Bounds on the lowest ²Σ⁺ and ⁴Π levels of BLiH⁶⁺ (line, R = 0.5 bohr)

Three electrons move in the continuum around fixed nuclei: B, H and Li lie on a line in that order, with spacing R, where R = 0.5. In atomic units Ĥ = h₁ + h₂ + h₃ + 1/r₁₂ + 1/r₁₃ + 1/r₂₃, with h = −∇²/2 − 5/r_B − 1/r_H − 3/r_Li. Energies omit the nuclear repulsion, 3/0.5 + 5/0.5 + 15/1 = 31. The point group is C∞v, of whose rotations about the z axis only multiples of 45° are used to sort the states. In each of the sectors ²Σ⁺ (totally symmetric) and ⁴Π (transforming like x), the levels are E₀ ≤ E₁ ≤ …, with each multiplet counted once. Enclose E₀.

Bounds are rounded outwards (lower ones and ρ down, upper ones up). Percentage gaps come from the printed numbers.

The simplest bound unites the centres. With the hydrogen-like g_A = −∇²/2 − 9/r_A, h = (5/9)g_B + (1/9)g_H + (1/3)g_Li, so dropping the repulsion and filling each g's shells gives at least −91.125 for doublets (1s² 2s) and −60.75 for quartets (1s 2s 2p). The states of h below −2.06 are counted by the eigenvalues above 1 of its Birman–Schwinger kernel. Expanding that in 1950 Sturmians, with a bound on the rest, shows that eigenvalue number 30 is at most 0.968, so there are only 29: 9×σ + 6×π + 3×δ + φ. Gaussian orbitals |i⟩ approximate those, and 4×σ + 2×π more allow for correlation. Bounds on their residuals prove h ≥ Σ eᵢ|i⟩⟨i| − 2.06(1 − P), where P projects on all 37. These are the main ones used below, with their radius about the centre of charge, their mean inverse distance from each kind of centre (which shows where they sit) and their e:

orbital | √⟨r²⟩ | ⟨1/r_B⟩ | ⟨1/r_H⟩ | ⟨1/r_Li⟩ | e
1σ | 0.486 | 4.89 | 2.17 | 1.09 | −17.651
2σ | 0.675 | 1.46 | 2.22 | 3.08 | −11.457
1π | 0.872 | 1.44 | 1.42 | 1.08 | −7.143
3σ | 1.05 | 1.44 | 1.57 | 1.26 | −6.222
4σ | 1.1 | 1.46 | 1.17 | 1.23 | −5.864
2π | 1.3 | 0.98 | 0.99 | 1.04 | −4.603
1δ | 1.5 | 0.81 | 0.83 | 0.74 | −3.928
3π | 1.9 | 0.74 | 0.74 | 0.62 | −3.568
4π | 2.0 | 0.60 | 0.60 | 0.62 | −2.633
1φ | 2.3 | 0.51 | 0.52 | 0.50 | −2.394

Without repulsion a configuration has its bare energy, the sum of its e. Bazley's projection restores part of the repulsion: by Cauchy–Schwarz, 1/r₁₂ is at least the operator that is (Q r₁₂ Q)⁻¹ on a set Q of orbital pairs and 0 elsewhere. One use of it is to split Ĥ into pairs, as half the sum of hᵢ + hⱼ + 2/rᵢⱼ. Each term is then above −26.855 (³Σ⁺) as a triplet and −30.217 (¹Σ⁺) as a singlet. That gives (3/4)(−26.855 − 30.217) ≥ −42.804 for doublets, which have on average 3/2 pairs of each kind, and (3/2)(−26.855) ≥ −40.283 for quartets, whose three pairs are all triplets. With the three projected repulsions kept together, a state with an electron outside P is only known to lie above the other two electrons' bound plus that electron's −2.06. That is a ceiling on the bounds, at −32.653 − 2.06 = −34.713 for doublets and −27.964 − 2.06 = −30.024 for quartets. With all pairs in Q, the sectors with the lowest bounds are:

sector | lowest configuration | bare | configurations | E₀ ≥
²Σ⁺ | (1σ)² 2σ | −17.651 − 17.651 − 11.457 = −46.759 | 1933 | −41.716
²Π | (1σ)² 1π | −17.651 − 17.651 − 7.143 = −42.445 | 2816 | −37.423
²Δ | (1σ)² 1δ | −17.651 − 17.651 − 3.928 = −39.230 | 2081 | −35.160
²Φ | (1σ)² 1φ | −17.651 − 17.651 − 2.394 = −37.696 | 1402 | ceiling
⁴Π | 1σ 2σ 1π | −17.651 − 11.457 − 7.143 = −36.251 | 1313 | −32.916
⁴Σ⁺ | 1σ 2σ 3σ | −17.651 − 11.457 − 6.222 = −35.330 | 797 | −32.247
⁴Δ | 1σ 2σ 1δ | −17.651 − 11.457 − 3.928 = −33.036 | 955 | −30.501
⁴Σ⁻ | 1σ (1π)² | −17.651 − 7.143 − 7.143 = −31.937 | 667 | ceiling
⁴Φ | 1σ 2σ 1φ | −17.651 − 11.457 − 2.394 = −31.502 | 634 | ceiling

The next bare energies in ²Σ⁺ are (1σ)² 3σ at −41.524, (1σ)² 4σ at −41.166 and 1σ (2σ)² at −40.565. The next bare energies in ⁴Π are 1σ 2σ 2π at −33.711, 1σ 2σ 3π at −32.676 and 1σ 2σ 4π at −31.741. With Q limited to pairs of the lowest orbitals (30 s in all), the ceiling and the first two levels' bounds are:

orbitals | ²Σ⁺ ceiling | E₀ ≥ | E₁ ≥ | ⁴Π ceiling | E₀ ≥ | E₁ ≥
2 | −35.072 | −42.297 | −39.235 | −30.128 | −35.212 | −32.672
4 | −35.063 | −42.287 | −39.226 | −30.128 | −33.209 | −32.672
5 | −35.049 | −42.208 | −38.854 | −30.087 | −33.165 | −32.631
8 | −34.993 | −42.125 | −37.517 | −30.079 | −33.110 | −31.588
13 | −34.981 | −42.096 | −37.086 | −30.072 | −33.059 | −31.036
18 | −34.963 | −42.063 | −37.025 | −30.064 | −33.049 | −31.009
29 | −34.957 | −42.051 | −37.014 | −30.062 | −33.027 | −30.983
33 | −34.878 | −41.937 | −36.879 | −30.043 | −32.985 | −30.935
37 | −34.713 | −41.716 | −36.684 | −30.024 | −32.916 | −30.907

For a normalized ψ of K symmetrized correlated Gaussians, λ = ⟨Ĥ⟩ is an upper bound and r = (Ĥ − λ)ψ is the residual. If λ < ρ ≤ E₁, then (Ĥ − E₀)(Ĥ − ρ) ≥ 0, which gives Temple's E₀ ≥ λ − ‖r‖²/(ρ − λ). Even with half its kinetic energy, h is certified to stay above −32. So with T the electrons' kinetic energy and any s > 0, Ĥ + c ≥ (T + s)/2 for c = 96 + s/2. Dividing the product by Ĥ + c discounts the residual's short wavelengths, and gives the weighted bound E₀ ≥ λ − μ(ρ + c)/(ρ − λ) for a certified μ ≥ 2⟨r|(T + s)⁻¹|r⟩. Both norms are rounded up far enough to cover the rounding of λ.

²Σ⁺ has ρ = −36.69, s = 20 and c = 106:

K | λ | ‖r‖² | μ | Temple's bound | weighted bound | seconds
4 | −40.902 | 236 | 0.698 | −97.0 | −52.388 | 0.3
8 | −41.166 | 184 | 0.362 | −82.3 | −46.772 | 0.7
16 | −41.313 | 119 | 0.155 | −67.1 | −43.637 | 1.5
32 | −41.378 | 79.2 | 0.0570 | −58.3 | −42.221 | 3.7
64 | −41.399 | 42.7 | 0.0137 | −50.47 | −41.601 | 13
128 | −41.4046 | 21.0 | 0.00317 | −45.86 | −41.4513 | 45
256 | −41.40571 | 10.7 | 0.000609 | −43.68 | −41.41467 | 170

In the last row ρ − λ = 4.71571, so the weighted bound subtracts 0.000609·69.31/4.71571 ≤ 0.00896.

⁴Π has ρ = −30.91, s = 20 and c = 106 (its Gaussians also reach ⁴Φ, which Bazley's bound puts above −30.024):

K | λ | ‖r‖² | μ | Temple's bound | weighted bound | seconds
2 | −31.650 | 215 | 1.46 | −322.2 | −179.801 | 0.2
4 | −32.292 | 154 | 0.590 | −143.8 | −64.350 | 0.4
8 | −32.608 | 132 | 0.338 | −110.4 | −47.556 | 1.2
16 | −32.758 | 90.6 | 0.139 | −81.8 | −38.407 | 3.2
32 | −32.824 | 51.0 | 0.0477 | −59.5 | −34.696 | 8.6
64 | −32.842 | 30.9 | 0.0144 | −48.9 | −33.402 | 25
128 | −32.848 | 16.0 | 0.00380 | −41.11 | −32.996 | 89

In the last row ρ − λ = 1.938, so the weighted bound subtracts 0.00380·75.09/1.938 ≤ 0.148.

Here are the lower bounds together. In brackets is each one's gap to the best upper bound, relative to the ionization energy (the ion's ground energy, from a separate trial function, less this level's upper bound: −32.404 + 41.405 = 9.001 for ²Σ⁺) and the mean electron repulsion (3.247 for ⁴Π).

method | ²Σ⁺ | ⁴Π
united centres | −91.125 (552%) | −60.75 (859%)
bare | −46.759 (59%) | −36.251 (105%)
pairs | −42.804 (16%) | −40.283 (229%)
Bazley, 37 orbitals | −41.716 (3.4%) | −32.916 (2.1%)
Temple | −43.68 (25%) | −41.11 (254%)
weighted | −41.41467 (0.10%) | −32.996 (4.6%)
E₀ ∈ | [−41.41467, −41.40571] | [−32.916, −32.848]

⁴Π − ²Σ⁺ is in [8.48971, 8.56667], and the first row whose bound on ⁴Π proves that order is "bare". Adding 31 for the centres puts ²Σ⁺ above −10.415, at least 16.057 above separated ground-state B³⁺ + Li²⁺ + H⁺ (at most −(5 − 5/16)² − 9/2 ≤ −26.472, by a screened 1s² trial function). Adding 31 for the centres puts ⁴Π above −1.916, at least 15.584 above separated ground-state B⁴⁺ + Li²⁺ + H (−25/2 − 9/2 − 1/2 = −17.5). The lowest doublet is ²Σ⁺, as the same methods give ²Π ≥ −37.423, ²Δ ≥ −35.160 and at least −34.713 in every other sector. The lowest quartet is ⁴Π, as the same methods give ⁴Σ⁺ ≥ −32.247, ⁴Δ ≥ −30.501 and at least −30.024 in every other sector. The last trial functions have these means, which are not bounds (Σ runs over the electrons or their pairs, and equivalent centres are averaged):

state | kinetic energy | r₁₂ | Σ1/rᵢⱼ | Σ1/r_B | Σ1/r_H | Σ1/r_Li
²Σ⁺ | 28.566 | 0.834 | 5.097 | 10.534 | 6.314 | 5.361
⁴Π | 22.601 | 1.07 | 3.247 | 7.509 | 5.514 | 5.213